Covering a molecule with small reduced density matrices: two B–O π bonds and three lone pairs of metaboric acid with its B–O1–H angle at 80°

Metaboric acid (BHO₂, SMILES OB=O, with its heavy atoms numbered from the left), with its B–O1–H angle set to 80°. It lies in the xy plane. Bond lengths in Å: B–O3 1.20. We keep 10 electrons in 7 atom-centred combinations of RHF/cc-pVDZ orbitals, and freeze the other 12. They are 1 = sp(O3), 2 = sp(O1), 3 = pz(O1), 4 = p(B), 5 = p(O3), 6 = pz(B), 7 = pz(O3).

H = Σ h_pq E_pq + ½ Σ (pq|rs)(E_pq E_rs − δ_qr E_ps), where E_pq = a_p†a_q + b_p†b_q, and a and b annihilate up and down electrons. Our bounds are for this finite model, defined by these rounded integrals, with h_pq = h_qp, (pq|rs) = (qp|rs) = (rs|pq) and all others zero. Repulsion integrals under 2 were replaced by their mean field. All energies are in millihartree.
h11 = −4744, h22 = −4190, h33 = −3981, h44 = −3282, h55 = −4614, h66 = −3261, h77 = −4608, h12 = −7, h14 = −5, h15 = −2, h24 = −54, h25 = −19, h36 = −69, h37 = −46, h45 = −75, h67 = −89
(11|11) = 869, (11|22) = 177, (11|33) = 192, (11|44) = 320, (11|55) = 735, (11|66) = 319, (11|77) = 733, (22|22) = 889, (22|33) = 731, (22|44) = 319, (22|55) = 194, (22|66) = 302, (22|77) = 194, (33|33) = 805, (33|44) = 348, (33|55) = 212, (33|66) = 342, (33|77) = 212, (44|44) = 517, (44|55) = 365, (44|66) = 465, (44|77) = 355, (55|55) = 827, (55|66) = 353, (55|77) = 742, (66|66) = 523, (66|77) = 363, (77|77) = 823
(14|14) = 7, (15|15) = 88, (16|16) = 6, (17|17) = 88, (23|23) = 92, (24|24) = 9, (26|26) = 4, (34|34) = 3, (36|36) = 6, (37|37) = 2, (45|45) = 8, (46|46) = 27, (57|57) = 42, (67|67) = 7
(11|24) = −7, (11|25) = 6, (11|36) = −11, (11|37) = 13, (11|45) = −24, (11|67) = −22, (22|12) = −2, (22|24) = −8, (22|25) = 8, (22|36) = −18, (22|37) = 14, (22|45) = −14, (22|67) = −10, (33|25) = 5, (33|36) = −10, (33|37) = 14, (33|45) = −14, (33|67) = −12, (44|12) = 2, (44|14) = 3, (44|15) = −2, (44|25) = −2, (44|36) = −3, (44|45) = 2, (55|24) = −8, (55|25) = 6, (55|36) = −12, (55|37) = 11, (55|45) = −16, (55|67) = −12, (66|12) = 2, (66|24) = −3, (66|37) = −4, (66|67) = 2, (77|24) = −7, (77|25) = 5, (77|36) = −13, (77|37) = 13, (77|45) = −14, (77|67) = −14
(12|15) = 2, (13|17) = 4, (14|15) = −12, (14|24) = 3, (16|17) = −11, (16|23) = −2, (16|26) = 3, (23|26) = −10, (23|27) = 4, (23|34) = 5, (24|25) = −2, (36|37) = −2, (36|67) = −2, (37|45) = −2, (37|67) = −2, (45|67) = 5, (46|57) = 5

We want to raise a lower bound on the energy E of the lowest singlet by treating small clusters of orbitals exactly. Which clusters should they be, and how much does it matter that they agree where they overlap? The variational 2-RDM (two-electron reduced density matrix) lower bound, or bootstrap, is a semidefinite program. Its unknowns are the one- and two-body moments (expectation values), and it minimizes ⟨H⟩ under conditions that the true state meets. The moments that it finds, the minimizer, need not be those of any state. They can be taken real, and averaged over spin rotations and the changes of orbitals' signs that leave H unchanged. We start with the sum rules ⟨N⟩ = 10, ⟨E_pq N⟩ = 10⟨E_pq⟩ and ⟨S²⟩ = 0, and with ⟨O†O⟩ ≥ 0 for every O that removes two electrons (the P condition), adds two (Q) or moves one (G). At each step we try several further conditions, and keep the cheapest that gains at least half as much as the best.

For orbital 1, say, α1 = a1†a1, β1 = b1†b1, α1′ = 1 − α1, n1 = E11, m1 = 2 − n1, q1 = n1 − 1, S1 is its spin, and z1 and s1 project on zero and single occupation. A configuration lists the number of electrons in each orbital. The upper bound comes from a trial state, here the lowest singlet eigenvector, at −24950.058. Its main configurations, with their weights rounded down, are 2221102 23.6%, 2220211 22.4%, 2220202 21.1%, 2221111 9.8%, 2211112 6.1%, 2210212 5.2%. Numbers are computed in floating point unless they are called proved. Proved bounds are rounded outwards. Unproved energies and gains can be off by 1 in their last digit, as we round them so that they add up. Working uses the printed numbers, an expectation value given without working uses the unrounded moments, and a 0 may be a small number rounded.

Step 1. P, Q and G give −24951.156, which leaves a gap of 1.098. We show a few of the moments, rounded, in units of 10⁻⁴. We mostly pick ones that differ a lot from the trial state's, or that a test below depends on.
moment | meaning | trial state | minimizer
q6 | excess electrons in pz(B) | −4203 | −4170
S4·S7 | spin correlation of p(B) and pz(O3) | −52 | −74
S5·S6 | spin correlation of p(O3) and pz(B) | −57 | −72
S5·S7 | spin correlation of p(O3) and pz(O3) | 49 | 69
S6·S7 | spin correlation of pz(B) and pz(O3) | −2529 | −2550
E63 | an electron from pz(O1) to pz(B) | 4762 | 4772
E73 | an electron from pz(O1) to pz(O3) | −2457 | −2465
Against the trial state, the minimizer changes the terms of H that move no electrons by −0.78. Among the others, it saves most on moving an electron from pz(O1) to pz(B) (−0.34), then an electron from pz(O1) to pz(O3) (−0.13).

Erdahl's T1 condition is ⟨O†O + OO†⟩ ≥ 0 for any sum O of products of three annihilators. The three-body terms cancel. T2 is like T1, but for products of a creator followed by two annihilators. The negative eigenvalues of the whole T1 matrix, over spin orbitals, add up to −68 in those units, with most weight on products of the orbitals 667 (13%), 445 (10%), 367 (9%) and 566 (6%). Those of T2 add up to −911, led by 3†67 (3%), 7†34 (3%), 7†56 (3%) and 5†34 (3%).

To find the numbered tests, we scan thousands of simple inequalities at the minimizer, and pick a few that it breaks, favouring short ones with a large estimated gain.

(1) This tests the amplitude for moving an electron from pz(O1) to pz(B) with the T2 operators u = b3†a6a7 and v = b6†a6a7, writing (u,v) for ⟨u†v + vu†⟩.
(u,u) = ⟨β3′α6α7 + β3α6′α7′⟩ = ⟨¼ − ¼ q6 − ¼ q7 + ¼ m3q6 + ¼ m3q7 + ¼ q6q7 + ⅓ S3·S6 + ⅓ S3·S7 + ⅓ S6·S7⟩ = 2500 − ¼(−4170) − ¼(5814) + ¼(422) + ¼(1247) + ¼(−4955) + ⅓(−917) + ⅓(−290) + ⅓(−2550) ≈ 15.2
(v,v) = ⟨α6β6′α7 + α6′β6α7′⟩ = ⟨½ s6 + ⅔ S6·S7⟩ = ½(4625) + ⅔(−2550) = 612.5
(u,v) = ⟨b6†b3 − b6†b3α6 − b6†b3α7⟩ = ⟨⅙ E63 − ½ E63n6 − ⅓ E63q7 − ⅙ E73E67⟩ = ⅙(4772) − ½(1359) − ⅓(3627) − ⅙(−5920) = −106.5
For O = 6u + v, (O,O) = 36(15.2) + 612.5 + 12(−106.5) ≈ −118, which is impossible. The trial state gives 72.

We can ask that a few orbitals have a positive reduced density matrix, with only the electron numbers and spins that the other orbitals can complete. Its higher moments are new unknowns, shared with any other condition on those orbitals.
A condition's cost is its number of Lagrange multipliers: one for an equation or inequality, and r(r + 1)/2 for each spin block with r rows, which makes 3724 for P, Q and G. Its least eigenvalue is that of its matrix at the current minimizer, in the moments' units, with a row for each distinct product of operators. Its gain is the rise in the bound when we add it and solve again. A density matrix has a row for each allowed state. Higher moments are chosen to make the least eigenvalue as large as possible, even where kept conditions share them.
We rank the small sets of orbitals by an estimate of their gain, and try the leading ones and a few others. Once we have kept two sets of four orbitals, we rank only sets of three, and try a set of four only if a test points to it or it was a runner-up in the last step.
condition | cost | least eigenvalue | gain
density matrix of {1,2,4} | 91 | −0.04 | 0.011
density matrix of {2,3,4} | 91 | −0.03 | 0.005
density matrix of {3,6,7} | 91 | −0.58 | 0.060
density matrix of {4,5,7} | 91 | −0.48 | 0.168
density matrix of {3,5,6,7} | 507 | −0.53 | 0.375
density matrix of {4,5,6,7} | 507 | −0.65 | 0.660
We keep the density matrix of {4,5,6,7}, and the gap falls to 0.438.

T2′ extends T2 by letting each of its two squares add its own single annihilators, on any of the same orbitals, to O. Braces limit O to some orbitals. Doublet or quartet limits O to that spin. An independent density matrix keeps its higher moments to itself, which matters only if it has two or more orbitals in common with another.
How much of that density matrix was needed? Each of these follows from it, and is tried in its place.
condition | cost | least eigenvalue | gain | part of its gain
T1 on {4,5,6,7} | 220 | 2.9 | 0.000 | 0%
quartet T2 on {4,5,6,7} | 300 | −0.15 | 0.000 | 0%
density matrices of {4,5,6}, {4,5,7}, {4,6,7} and {5,6,7} | 364 | −0.50 | 0.455 | 69%
independent density matrices of {4,5,6}, {4,5,7}, {4,6,7} and {5,6,7} | 364 | – | 0.326 | 49%
T2′ on {4,5,6,7} | 2928 | −3.0 | 0.321 | 49%
T1 on {4,5,6,7} plus T2′ on {4,5,6,7} | 3148 | – | 0.321 | 49%

Step 2.
moment | meaning | trial state | minimizer
S3·S5 | spin correlation of pz(O1) and p(O3) | 5 | 8
S4·S6 | spin correlation of p(B) and pz(B) | 55 | 59
S5·S6 | spin correlation of p(O3) and pz(B) | −57 | −63
E63 | an electron from pz(O1) to pz(B) | 4762 | 4767
E73 | an electron from pz(O1) to pz(O3) | −2457 | −2463

condition | cost | least eigenvalue | gain if independent | gain
density matrix of {2,4,5} | 91 | −0.03 | 0.002 | 0.003
density matrix of {3,4,6} | 91 | −0.39 | 0.044 | 0.046
density matrix of {3,6,7} | 91 | −0.12 | 0.013 | 0.014
density matrix of {2,3,4,6} | 507 | −0.28 | 0.135 | 0.145
density matrix of {3,4,6,7} | 507 | −0.35 | 0.096 | 0.136
density matrix of {3,5,6,7} | 507 | −0.24 | 0.092 | 0.108
We keep the density matrix of {2,3,4,6}, and the gap falls to 0.293.

Step 3. The unit is now 10⁻⁵.
moment | meaning | trial state | minimizer
m1 | holes in sp(O3) | 107 | 141
z1 | sp(O3) empty | 53 | 69
S1·S2 | spin correlation of sp(O3) and sp(O1) | −1 | −4
S3·S4 | spin correlation of pz(O1) and p(B) | −63 | −47
E71² | a pair from sp(O3) to pz(O3) | −406 | −471

The negative eigenvalues of T1 add up to −274, led by 346 (19%), 445 (12%), 467 (11%) and 667 (9%). Those of T2 add up to −2697, led by 4†45 (4%), 3†67 (3%), 3†34 (2%) and 5†45 (2%).

(2) An odd number of electrons in sp(O1) leaves a net spin. With Y = m2 − 1 and T = 2 S1 + S2, Y + 2Tz is odd, so its square is at least 1, and averaging over rotations gives 3Y² + 4T² ≥ 3.
⟨Y²⟩ = ⟨1 − m2 + 2 z2⟩ = 97032
⟨T²⟩ = ⟨3 s1 + ¾ s2 + 4 S1·S2⟩ = 2221
⟨3Y² + 4T² − 3⟩ = 3(97032) + 4(2221) − 300000 = −20, which is impossible. The trial state gives 1.3.

condition | cost | least eigenvalue | gain if independent | gain
density matrix of {1,2} | 15 | −0.23 | – | 0.001
density matrix of {1,2,4} | 91 | −0.36 | 0.008 | 0.011
density matrix of {1,2,5} | 91 | −0.14 | – | 0.002
density matrix of {1,6,7} | 91 | −0.06 | 0.000 | 0.000
density matrix of {3,6,7} | 91 | −0.93 | 0.001 | 0.002
density matrix of {3,4,6,7} | 507 | −2.2 | 0.015 | 0.050
density matrix of {3,5,6,7} | 507 | −2.0 | 0.040 | 0.053
We keep the density matrix of {3,5,6,7}, and the gap falls to 0.240.

In one more step we solve with 5 conditions, but the one that we would keep narrows the gap by only 4%. We stop without it.

These three additions cost 1521. Leaving out each addition in turn would lose 0.350, 0.090 and 0.053. For comparison, P, Q and G would leave 0.390 with the density matrices of all triples at a cost of 3185, or 0.880 with all of T1 at a cost of 6958, or 0.031 with all of T2′ at a cost of 74781.

For the conditions that we kept, the Lagrange multipliers write H as a constant plus terms with nonnegative expectation values (a sum-of-squares certificate, too long to print). Rounding them and the trial state, checking in exact arithmetic and rounding the result outwards proves −24950.299 ≤ E ≤ −24950.057.
Evaluating the certificate in the trial state shows where the remaining gap is, rounded so as to add up: 0.010 in P, 0.145 in Q, 0.024 in G, 0.031 in the density matrix of {4,5,6,7}, 0.011 in the density matrix of {2,3,4,6} and 0.019 in the density matrix of {3,5,6,7}.